20 particles with the Riesz repulsion 1/r² in a periodic 3D cell

20 identical classical particles lie in a periodic cell of volume 20, which is a cube. They and their images interact by v(r) = 1/r², in a uniform neutralizing background. Enclose e₀, the least value of the energy per particle e.

Bounds are rounded outwards (lower ones down, upper ones up). Gaps come from the printed bounds.

The edges are 2.714, 2.714, 2.714, and the wave exp(2πik·x) with indices (n₁ n₂ n₃) has k² = q/7.368, where q = n₁² + n₂² + n₃². Take Ewald's split v = s + w with s = ∫ exp(−τr²) dτ over τ > π, and let a hat denote the Fourier transform. Then e = b + ½ Σ s(r) + ½ Σ m ŵ(k). The first sum is over a particle's partners and images, averaged over particles, and the second over k ≠ 0, with m = |Σ exp(2πik·x)|²/400. The constant is b = [−ŝ(0) − w(0)]/2 = −4.71239. Both sums are nonnegative, so e₀ ≥ −4.713.

A Bravais lattice fits if its reciprocal basis has integer indices with determinant ±20. The best found are:
basis | q | first three r (partners) | ½ Σ s | ½ Σ m ŵ | e, at most
(1 −2 −2) (2 −2 1) (2 2 1) | 9, 9, 9 | 1.094 (8), 1.214 (4), 1.357 (2) | 0.09269 | 0.08317 | −4.5365
(2 0 −2) (0 2 −2) (1 1 3) | 8, 8, 11 | 0.94 (2), 1.152 (6), 1.273 (6) | 0.1170 | 0.0987 | −4.4966
(0 2 2) (2 2 0) (1 −2 2) | 8, 8, 9 | 0.94 (2), 1.119 (4), 1.152 (2) | 0.1208 | 0.1022 | −4.4893
(1 2 −1) (2 −1 −2) (1 0 3) | 6, 9, 10 | 0.96 (2), 1.016 (2), 1.103 (2) | 0.1311 | 0.1233 | −4.4579
None of 304 numerical descents beats the first.

Following Delsarte and Yudin, move a function g(x) = Σ g_k cos(2πk·x)/20 from the first sum to the second. Both stay nonnegative if g lies below s summed over images and g_k ≥ −ŵ(k), and the bound rises by [g₀ − g(0)]/2. Linear programs find g, and Taylor bounds on boxes prove the inequality. Gaps are relative to the 0.176 between b and the upper bound. Unused waves have g_k = 0, so their ½ Σ m ŵ is dropped, which is listed for the best trial on the same scale. The relaxed (dual) optimum can give an unused wave an impossible m ≤ −0.002, and the first with k² < 5.5 is named.
q up to | waves | lower bound | gap | dropped | violated | seconds
2 | 18 | −4.700 | 93% | 47% | m(1 1 1) = −0.60 | 0.2
5 | 56 | −4.6342 | 56% | 47% | m(2 1 1) = −0.065 | 0.2
9 | 122 | −4.5811 | 25% | 11% | m(3 2 1) = −0.051 | 0.2
18 | 340 | −4.5456 | 5.2% | under 0.1% | m(3 3 1) = −0.061 | 0.4
27 | 618 | −4.5449 | 4.8% | under 0.1% | m(4 3 3) = −0.020 | 1.0
36 | 924 | −4.5447 | 4.7% | under 0.1% | – | 1.4
So −4.5447 ≤ e₀ ≤ −4.5365.

Some waves of the best certificate, with m averaged over those related by symmetry (uncertified; 0 means zero within the solvers' tolerance):
indices | number | q | k | ŵ | ŵ + g_k | m, relaxed | m, trial
(1 0 0) | 6 | 1 | 0.368 | 3.03 | 3.16 | 0 | 0
(1 1 0) | 12 | 2 | 0.521 | 1.16 | 1.19 | 0 | 0
(1 1 1) | 8 | 3 | 0.638 | 0.540 | 0.529 | 0 | 0
(2 0 0) | 6 | 4 | 0.737 | 0.276 | 0.243 | 0 | 0
(2 1 0) | 24 | 5 | 0.824 | 0.148 | 0.112 | 0 | 0
(2 1 1) | 24 | 6 | 0.902 | 0.0825 | 0.0425 | 0 | 0
(2 2 0) | 12 | 8 | 1.042 | 0.0271 | 0 | 0.0034 | 0
(2 2 1) | 24 | 9 | 1.105 | 0.0159 | 0 | 0.26 | 0.33
(3 0 0) | 6 | 9 | 1.105 | 0.0159 | 0 | 0.034 | 0
(3 1 0) | 24 | 10 | 1.165 | 0.00943 | 0 | 0.20 | 0.17
(3 1 1) | 24 | 11 | 1.222 | 0.00564 | 0 | 0.071 | 0
(2 2 2) | 8 | 12 | 1.276 | 0.00340 | 0 | 0.032 | 0
(4 0 0) | 6 | 16 | 1.474 | 0.000471 | 0.0016 | 0 | 0.33
Over all waves, and from unrounded values, the trial's ½ Σ (ŵ + g_k) m is 20% of the gap, with 20% from (4 0 0), and its pairs' s − g is the rest.

The infinite fcc crystal has e = −4.5372. That lies within the enclosure, so no frustration is proved.